Lehmann's and Ritz's bounds from two functions for a sextic potential in four dimensions

(a) A particle in four dimensions has H = −∇² + V with V = r⁶/10 (ħ²/2m = 1). E₀ < E₁ < … are its levels among radial states. Enclose E₀ and E₁ with 2 × 2 matrices.
(b) E₀ < E₁ < … are its levels with angular momentum ℓ = 2. The rest is as in (a).

Bounds, including those on roots, are rounded outwards (lower ones down, upper ones up). Percentage gaps come from the rounded numbers as printed.

(a) Here ∇²ψ = ψ″ + 3ψ′/r, with weight r³.

The harmonic potential V₀ = 4r² has levels eₙ = 2(4n + 4). Since
  V − V₀ + 49/5 = r⁶/10 − 4r² + 49/5 = (1/10)r²(r² − 4)² + (4/5)(r² − 7/2)² ≥ 0
min–max gives E₂ ≥ 24 − 49/5 = 71/5.

Put K = H − 71/5, and take χ₁ = φ = e^(−r²) and χ₂ = r²φ. Then Kχ₁ = (r⁶/10 − 4r² − 31/5)φ and Kχ₂ = (r⁸/10 − 4r⁴ + 9r²/5 − 8)φ. Averaging over the normalized φ², ⟨rⁿ⁺²⟩/⟨rⁿ⟩ = (n + 4)/4, so ⟨r²⟩ = 1, ⟨r⁴⟩ = 3/2, ⟨r⁶⟩ = 3, ⟨r⁸⟩ = 15/2, ⟨r¹⁰⟩ = 45/2, ⟨r¹²⟩ = 315/4, ⟨r¹⁴⟩ = 315 and ⟨r¹⁶⟩ = 2835/2. Then
  A₁₁ = (χ₁, Kχ₁) = ⟨r⁶/10 − 4r² − 31/5⟩ = 3/10 − 4 − 31/5 = −99/10
  A₁₂ = (χ₁, Kχ₂) = ⟨r⁸/10 − 4r⁴ + 9r²/5 − 8⟩ = 3/4 − 6 + 9/5 − 8 = −229/20
  A₂₂ = (χ₂, Kχ₂) = ⟨r¹⁰/10 − 4r⁶ + 9r⁴/5 − 8r²⟩ = 9/4 − 12 + 27/10 − 8 = −301/20
  B₁₁ = (Kχ₁, Kχ₁) = ⟨r¹²/100 − 4r⁸/5 − 31r⁶/25 + 16r⁴ + 248r²/5 + 961/25⟩ = 63/80 − 6 − 93/25 + 24 + 248/5 + 961/25 = 41243/400
  B₁₂ = (Kχ₁, Kχ₂) = ⟨r¹⁴/100 − 4r¹⁰/5 − 11r⁸/25 + 76r⁶/5 + 88r⁴/5 + 521r²/25 + 248/5⟩ = 63/20 − 18 − 33/10 + 228/5 + 132/5 + 521/25 + 248/5 = 12429/100
  B₂₂ = (Kχ₂, Kχ₂) = ⟨r¹⁶/100 − 4r¹²/5 + 9r¹⁰/25 + 72r⁸/5 − 72r⁶/5 + 1681r⁴/25 − 144r²/5 + 64⟩ = 567/40 − 63 + 81/10 + 108 − 216/5 + 5043/50 − 144/5 + 64 = 32027/200
and the overlaps are S = [[1, 1], [1, 3/2]]. A is negative definite, with determinant 7157/400.

Write E = 71/5 − s. Ritz's det(A + sS) = 0 is 200s² − 2800s + 7157 = 0, with roots of at least 10.635 and 3.364. Lehmann's det(B + sA) = 0 is 1431400s² − 23269070s + 85049233 = 0, with roots of at most 10.707 and 5.55. The latter is Ritz's method for 1/K on the vectors Kχ, and gives lower bounds on E₀ and E₁, since K has no third negative level.

So 3.493 ≤ E₀ ≤ 3.565 and 8.650 ≤ E₁ ≤ 10.836, gaps of 1.1% and 33% of the numerical spacing. The uncertified numerical values are 3.5419 and 10.1461.

(b) Writing ψ = r²Yf(r), with Y a spherical harmonic, makes f a radial function in 8 dimensions, with ∇²f = f″ + 7f′/r and weight r⁷.

The harmonic potential V₀ = 4r² has levels eₙ = 2(4n + 8). Since
  V − V₀ + 49/5 = r⁶/10 − 4r² + 49/5 = (1/10)r²(r² − 4)² + (4/5)(r² − 7/2)² ≥ 0
min–max gives E₂ ≥ 32 − 49/5 = 111/5.

Put K = H − 111/5, and take χ₁ = φ = e^(−r²) and χ₂ = r²φ. Then Kχ₁ = (r⁶/10 − 4r² − 31/5)φ and Kχ₂ = (r⁸/10 − 4r⁴ + 9r²/5 − 16)φ. Averaging over the normalized φ², ⟨rⁿ⁺²⟩/⟨rⁿ⟩ = (n + 8)/4, so ⟨r²⟩ = 2, ⟨r⁴⟩ = 5, ⟨r⁶⟩ = 15, ⟨r⁸⟩ = 105/2, ⟨r¹⁰⟩ = 210, ⟨r¹²⟩ = 945, ⟨r¹⁴⟩ = 4725 and ⟨r¹⁶⟩ = 51975/2. Then
  A₁₁ = (χ₁, Kχ₁) = ⟨r⁶/10 − 4r² − 31/5⟩ = 3/2 − 8 − 31/5 = −127/10
  A₁₂ = (χ₁, Kχ₂) = ⟨r⁸/10 − 4r⁴ + 9r²/5 − 16⟩ = 21/4 − 20 + 18/5 − 16 = −543/20
  A₂₂ = (χ₂, Kχ₂) = ⟨r¹⁰/10 − 4r⁶ + 9r⁴/5 − 16r²⟩ = 21 − 60 + 9 − 32 = −62
  B₁₁ = (Kχ₁, Kχ₁) = ⟨r¹²/100 − 4r⁸/5 − 31r⁶/25 + 16r⁴ + 248r²/5 + 961/25⟩ = 189/20 − 42 − 93/5 + 80 + 496/5 + 961/25 = 16649/100
  B₁₂ = (Kχ₁, Kχ₂) = ⟨r¹⁴/100 − 4r¹⁰/5 − 11r⁸/25 + 72r⁶/5 + 88r⁴/5 + 1321r²/25 + 496/5⟩ = 189/4 − 168 − 231/10 + 216 + 88 + 2642/25 + 496/5 = 36503/100
  B₂₂ = (Kχ₂, Kχ₂) = ⟨r¹⁶/100 − 4r¹²/5 + 9r¹⁰/25 + 64r⁸/5 − 72r⁶/5 + 3281r⁴/25 − 288r²/5 + 256⟩ = 2079/8 − 756 + 378/5 + 672 − 216 + 3281/5 − 576/5 + 256 = 33299/40
and the overlaps are S = [[1, 2], [2, 5]]. A is negative definite, with determinant 20111/400.

Write E = 111/5 − s. Ritz's det(A + sS) = 0 is 400s² − 6760s + 20111 = 0, with roots of at least 13.04 and 3.85. Lehmann's det(B + sA) = 0 is 1005550s² − 21473670s + 107037237 = 0, with roots of at most 13.43 and 7.93.

So 8.77 ≤ E₀ ≤ 9.16 and 14.27 ≤ E₁ ≤ 18.35, gaps of 4.4% and 46% of the numerical spacing. The uncertified numerical values are 9.026 and 17.802.